Anticommuting sets for the transverse-field Ising model on an infinite decorated chain of three sites per cell

Each site has a spin ½ with Pauli matrices X, Y, Z, and a string is a product of these. H is the sum of h over all shifts of the site numbers by multiples of 3. Enclose the ground-state energy per cell, e₀, for
  (a) h = Z₁Z₂ − Z₁Z₃ − Z₂Z₄ + Z₃Z₅ + Z₃Z₆ − X₁ − 2X₂ − 4X₃
  (b) h = −3Z₁Z₂ − 3Z₁Z₃ − 3Z₂Z₄ − 3Z₃Z₅ − 3Z₃Z₆ − 2X₁ − 2X₂ − 2X₃
  (c) h = −2Z₁Z₂ − 2Z₁Z₃ − 2Z₂Z₄ − 2Z₃Z₅ − 2Z₃Z₆ − 5X₁ − 5X₂ − 5X₃

Bounds are rounded outwards (lower ones down, upper ones up). Percentages come from the rounded numbers as printed.

(a) Giving each term its own lowest eigenvalue, e₀ ≥ −12. After averaging the state over shifts, a string and its shifts have the same mean. These terms anticommute:
  Z₁Z₂ with X₁, X₂
  Z₁Z₃ with X₁, X₃
  Z₂Z₄ with X₂, X₄
  Z₃Z₅ with X₃, X₅
  Z₃Z₆ with X₃, X₆
A sum Σ aP of mutually anticommuting strings squares to Σ a², so it is at least −√(Σ a²). Splitting the terms into such groups,
  −X₁ + Z₁Z₂ ≥ −√(1 + 1) = −√2
  −2X₂ − Z₂Z₄ ≥ −√(4 + 1) = −√5
  −4X₃ − Z₁Z₃ ≥ −√(16 + 1) = −√17
  Z₃Z₅ + Z₃Z₆ ≥ −2 (term by term)
and e₀ ≥ −2 − √2 − √5 − √17 ≥ −9.7734.

Putting a = ⟨P⟩ gives Σ⟨P⟩² ≤ 1 on any such set. These inequalities can be added with weights, even where the sets overlap. The weighted sets
  2 × {Z₁Z₂, X₁}
  1 × {Z₁Z₂, X₂}
  3 × {Z₁Z₃, X₃}
  3 × {Z₂Z₄, X₂}
  3 × {Z₃Z₅, X₃}
  3 × {Z₃Z₆, X₃}
add up to 3⟨Z₁Z₂⟩² + 3⟨Z₁Z₃⟩² + 3⟨Z₂Z₄⟩² + 3⟨Z₃Z₅⟩² + 3⟨Z₃Z₆⟩² + 2⟨X₁⟩² + 4⟨X₂⟩² + 9⟨X₃⟩² ≤ 15. By Cauchy–Schwarz, with each squared coupling divided by its coefficient in that sum,
  ⟨h⟩² ≤ 15·(1/3 + 1/3 + 1/3 + 1/3 + 1/3 + 1/2 + 4/4 + 16/9) = 445/6,
so e₀ ≥ −8.6121.

For an upper bound, take the state (unnormalized, with Z = 1 on ↑), repeated every three sites:
  7|↑↑↑⟩ + 6|↑↑↓⟩ + 4|↑↓↑⟩ + 5|↑↓↓⟩ + 5|↓↑↑⟩ + 4|↓↑↓⟩ + 6|↓↓↑⟩ + 7|↓↓↓⟩ on sites 2, 4 and 6, with ⟨X₂⟩ = 59/63, ⟨Z₂⟩ = ⟨Z₄⟩ = ⟨Z₆⟩ = 0, ⟨X₄⟩ = 58/63, ⟨X₆⟩ = 62/63, ⟨Z₂Z₄⟩ = 22/63, ⟨Z₄Z₆⟩ = 11/63
A term's mean is the product of its parts' means in the blocks. This gives ⟨h⟩ = −11/63 − 22/63 − 58/63 − 2·(59/63) − 4·(62/63) = −457/63 ≤ −7.2539.

Hence −8.6121 ≤ e₀ ≤ −7.2539, a gap of 19% of the trial energy's depth below the spectrum's mean (at 0). A ring of 12 sites gives −7.575 (uncertified).

(b) Term by term, e₀ ≥ −21. Grouping the terms,
  −2X₁ − 3Z₁Z₂ ≥ −√(4 + 9) = −√13
  −2X₂ − 3Z₂Z₄ ≥ −√(4 + 9) = −√13
  −2X₃ − 3Z₁Z₃ ≥ −√(4 + 9) = −√13
  −3Z₃Z₅ − 3Z₃Z₆ ≥ −6 (term by term)
and e₀ ≥ −6 − 3√13 ≥ −16.8167.

The weighted sets
  2 × {Z₁Z₂, X₁}
  1 × {Z₁Z₂, X₂}
  3 × {Z₁Z₃, X₁}
  3 × {Z₂Z₄, X₂}
  2 × {Z₃Z₅, X₃}
  1 × {Z₃Z₅, X₅}
  3 × {Z₃Z₆, X₃}
add up to 3⟨Z₁Z₂⟩² + 3⟨Z₁Z₃⟩² + 3⟨Z₂Z₄⟩² + 3⟨Z₃Z₅⟩² + 3⟨Z₃Z₆⟩² + 5⟨X₁⟩² + 5⟨X₂⟩² + 5⟨X₃⟩² ≤ 15. By Cauchy–Schwarz,
  ⟨h⟩² ≤ 15·(9/3 + 9/3 + 9/3 + 9/3 + 9/3 + 4/5 + 4/5 + 4/5) = 261,
so e₀ ≥ −3√29 ≥ −16.1555.

For an upper bound, start from the uniform mixture with Z₁Z₂ = Z₁Z₃ = Z₂Z₄ = 1, repeated every three sites. With c = cos θ and s = sin θ, U = exp(iθG/2) has U†PU = cP + i·sPG if P anticommutes with G. Apply U, with all its repeats, in turn for
  G = Y₂Z₄, c₁ = 40/41, s₁ = −9/41
  G = Y₁Z₃, c₂ = 40/41, s₂ = −9/41
  G = Z₁Y₃, c₃ = 40/41, s₃ = −9/41
Only products of the fixed strings have nonzero means in the starting state, so ⟨Z₁Z₂⟩ = ⟨Z₂Z₄⟩ = c₁c₂ = 1600/1681, ⟨Z₁Z₃⟩ = c₂c₃ = 1600/1681, ⟨Z₃Z₅⟩ = c₁c₃ = 1600/1681, ⟨Z₃Z₆⟩ = c₃² = 1600/1681, ⟨X₁⟩ = −s₂c₃ = 360/1681, ⟨X₂⟩ = −s₁ = 9/41, ⟨X₃⟩ = −c₂s₃ = 360/1681. This gives ⟨h⟩ = −3·(1600/1681) − 3·(1600/1681) − 3·(1600/1681) − 3·(1600/1681) − 3·(1600/1681) − 2·(360/1681) − 2·(9/41) − 2·(360/1681) ≤ −15.5728.

Hence −16.1555 ≤ e₀ ≤ −15.5728, a gap of 3.7% of the trial energy's depth below the spectrum's mean (at 0). A ring of 12 sites gives −15.614.

(c) Term by term, e₀ ≥ −25. Grouping the terms,
  −5X₁ − 2Z₁Z₂ ≥ −√(25 + 4) = −√29
  −5X₂ − 2Z₂Z₄ ≥ −√(25 + 4) = −√29
  −5X₃ − 2Z₁Z₃ ≥ −√(25 + 4) = −√29
  −2Z₃Z₅ − 2Z₃Z₆ ≥ −4 (term by term)
and e₀ ≥ −4 − 3√29 ≥ −20.1555.

The weighted sets
  2 × {Z₁Z₂, X₁}
  1 × {Z₁Z₂, X₂}
  3 × {Z₁Z₃, X₁}
  3 × {Z₂Z₄, X₂}
  2 × {Z₃Z₅, X₃}
  1 × {Z₃Z₅, X₅}
  3 × {Z₃Z₆, X₃}
add up to 3⟨Z₁Z₂⟩² + 3⟨Z₁Z₃⟩² + 3⟨Z₂Z₄⟩² + 3⟨Z₃Z₅⟩² + 3⟨Z₃Z₆⟩² + 5⟨X₁⟩² + 5⟨X₂⟩² + 5⟨X₃⟩² ≤ 15. By Cauchy–Schwarz,
  ⟨h⟩² ≤ 15·(4/3 + 4/3 + 4/3 + 4/3 + 4/3 + 25/5 + 25/5 + 25/5) = 325,
so e₀ ≥ −5√13 ≥ −18.0278.

For an upper bound, take these blocks side by side, repeated every three sites:
  6|↑↑⟩ + 3|↑↓⟩ + 3|↓↑⟩ + 2|↓↓⟩ on sites 2 and 4, with ⟨X₂⟩ = ⟨X₄⟩ = 24/29, ⟨Z₂⟩ = ⟨Z₄⟩ = 16/29, ⟨Z₂Z₄⟩ = 11/29
  5|↑⟩ + 2|↓⟩ on site 3, with ⟨X₃⟩ = 20/29, ⟨Z₃⟩ = 21/29
This gives ⟨h⟩ = −2·(16/29)·(16/29) − 2·(16/29)·(21/29) − 2·(11/29) − 2·(21/29)·(16/29) − 2·(21/29)·(21/29) − 5·(24/29) − 5·(24/29) − 5·(20/29) ≤ −15.7384.

Hence −18.0278 ≤ e₀ ≤ −15.7384, a gap of 15% of the trial energy's depth below the spectrum's mean (at 0). A ring of 12 sites gives −16.243.